A band-filling lower bound for the infinite-U Hubbard model on the cross-linked ladder at n = 3/4

Spin-½ electrons move on an infinite one-dimensional lattice with sites A and B in each cell, and the operators c are projected so that no site is doubly occupied. Each cell's bonds, with the far end's cell offset in brackets, are of three types:
  α (legs): A–A(1), B–B(1), with t = 1
  β (rungs): A–B, with t = 2
  γ (diagonals): A–B(1), B–A(1), with t = 0.25
Each site has five bonds.

  H = −Σ_bonds t T_ij,

with T_ij = Σ_σ (c†_iσ c_jσ + h.c.) and n_i = n_i↑ + n_i↓. There are n = 3/4 electrons per site, or 3/2 per cell, and e is the ground-state energy per site. How well does Pauli's principle for the projected operators bound e?

Bounds are rounded outwards (lower ones down, upper ones up), and a tiny safety margin can shift even round values. Gaps and percentages come from the printed numbers.

All sites are equivalent, so a ground state averaged over lattice symmetries and spin rotations has ⟨n_iσ⟩ = 3/8. The projected operators obey {c_iσ, c†_jσ} = δ_ij (1 − n_i,−σ), so a level ε of the hopping matrix holds at most 5/8 of an electron of each spin. For any μ,
  e ≥ 0.75μ + 2 avg f(ε), with f = min(0, τ) and τ = (5/8)(ε − μ),
where avg is the mean over the levels.

At wave number k the levels solve ε² + (4 cos k)ε − 2.125 − 2 cos k + 1.875 cos 2k = 0. Let w sum the products of t over the walks of j steps from A to each site. By j:
    1: 2 on B; 1 on A(−1), A(1); 0.25 on B(−1), B(1). Σw² = 6.125.
    2: 6.125 on A; 4 on B(−1), B(1); 1.0625 on A(−2), A(2); 1 on A(−1), B, A(1); 0.5 on B(−2), B(2). Σw² = 9635/128.
The moment M_j = avg ε^j is (−1)^j w at the start, and M_2j = Σw². These and longer walks give M_1 = 0, M_2 = 6.125, M_3 = −6, M_4 = 9635/128, M_5 = −143.75, M_6 ≈ 1110.3, M_7 ≈ −2966.1 and M_8 ≈ 18014. Numbers marked ≈ are rounded from exact fractions, which the later steps use.

A site's |t| add up to 4.5, so x = ε/4.5 lies in [−1, 1], and any polynomial p(x) ≤ f there gives a bound. It suffices that p ≤ 0 and p ≤ τ, which exact root isolation confirms. The mean of x^j is M_j/4.5^j, shown rounded where it is long.
  μ = 0.5: τ = 0.625ε − 0.3125, p = −1.253x² + 1.685x − 0.567, and 0.375 + 2(−0.567 − 1.253 × 49/162) gives e ≥ −1.5170.
  μ = 1.5: τ = 0.625ε − 0.9375, p = −0.534x⁴ − 1.187x³ − 0.829x² + 2.624x − 0.952, and 1.125 + 2(−0.952 − 0.829 × 49/162 − 1.187 × (−16/243) − 0.534 × 0.18357) gives e ≥ −1.3203.
  μ = 1.3: τ = 0.625ε − 0.8125, p = 0.731x⁶ + 1.156x⁵ − 0.641x⁴ − 1.997x³ − 1.083x² + 2.654x − 0.821, and 0.975 + 2(−0.821 − 1.083 × 49/162 − 1.997 × (−16/243) − 0.641 × 0.18357 + 1.156 × (−0.077901) + 0.731 × 0.13371) gives e ≥ −1.2792.
For the last, with each entry rounded from its exact value:
ε | τ | f | p
−4.5 | −3.625 | −3.625 | −3.627
−3.375 | −2.922 | −2.922 | −2.925
−2.25 | −2.219 | −2.219 | −2.234
−1.125 | −1.516 | −1.516 | −1.524
0 | −0.813 | −0.813 | −0.821
1.125 | −0.109 | −0.109 | −0.258
2.25 | 0.594 | 0 | −0.007
3.375 | 1.297 | 0 | −0.081
4.5 | 2.000 | 0 | −0.001

Upper bounds come from trial states. Uncorrelated sites, filled at random, have energy 0. A Fermi sea with one fixed spin direction on each site (a net spin of 0.38 per site) gives e ≤ −0.7387. Matrix-product states of bond dimension 16, 40 and 100 give e ≤ −0.7782, −0.7822 and −0.7831. A gap is the distance from a lower bound to −0.7831, relative to the energy 0.7831 gained over the uncorrelated sites.

Higher degrees use longer walks:
highest degree allowed | μ | lower bound | gap | seconds
2 | 0.5 | −1.5170 | 94% | 0.1
4 | 1.5 | −1.3203 | 69% | 0.1
6 | 1.3 | −1.2792 | 63% | 0.2
8 | 0.96 | −1.2176 | 55% | 0.2
12 | 0.87 | −1.2002 | 53% | 0.3
16 | 0.91 | −1.1919 | 52% | 0.3
24 | 0.83 | −1.1828 | 51% | 0.4

Without the projection, the degree-24 bound on the free band is −2.0704, a gap of 164%. The table's last row closes 69% of that.

Anderson's bound instead spreads one cell of H − μN over equivalent terms of an operator h on the sites A0 B0 A1 B1 A2 B2, numbered from 1, and takes its lowest level over all particle numbers. Sites are named by position, so B1 is site B of cell 1. The best weights, at μ = 2.98, round to
  h = −2(T_13 + T_24 + T_35 + T_46)/4 − 1.02(T_12 + T_56)/2 − 0.98 T_34 − 0.5(T_14 + T_23 + T_36 + T_45)/4 − 2.97(n_1 + n_2 + n_5 + n_6)/4 − 2.99(n_3 + n_4)/2.
With 0, 1, 2, … electrons the lowest levels are about 0.00, −2.94, −4.70, −5.70, −6.135, −6.135, −5.96. The proved minimum gives e ≥ [−6.1353 + 2.98 × 1.5]/2 ≥ −0.8327. A separate certificate, not shown, has less rounded coefficients, and its own minimum over all particle numbers gives −0.8326.
Below, n varies, and new upper bounds are from mean-field states.
n | no projection | degree 24 | cluster | upper bound
1/8 | −0.5557 | −0.5546 | −0.5626 | −0.5313
1/4 | −1.0652 | −1.0467 | −0.9998 | −0.8978
1/2 | −1.8006 | −1.5216 | −1.3111 | −0.9999
3/4 | −2.0704 | −1.1828 | −0.8326 | −0.7831
7/8 | −2.0668 | −0.7674 | −0.4376 | −0.4188
The cluster beats the degree-24 bound at n = 1/4, 1/2, 3/4 and 7/8.

Result: −0.8326 ≤ e ≤ −0.7831, a gap of 6.3%. The lower bound comes from the separate certificate for the cluster. The best mean-field energy found, −0.7387, is too high by 0.0444 to 0.0939.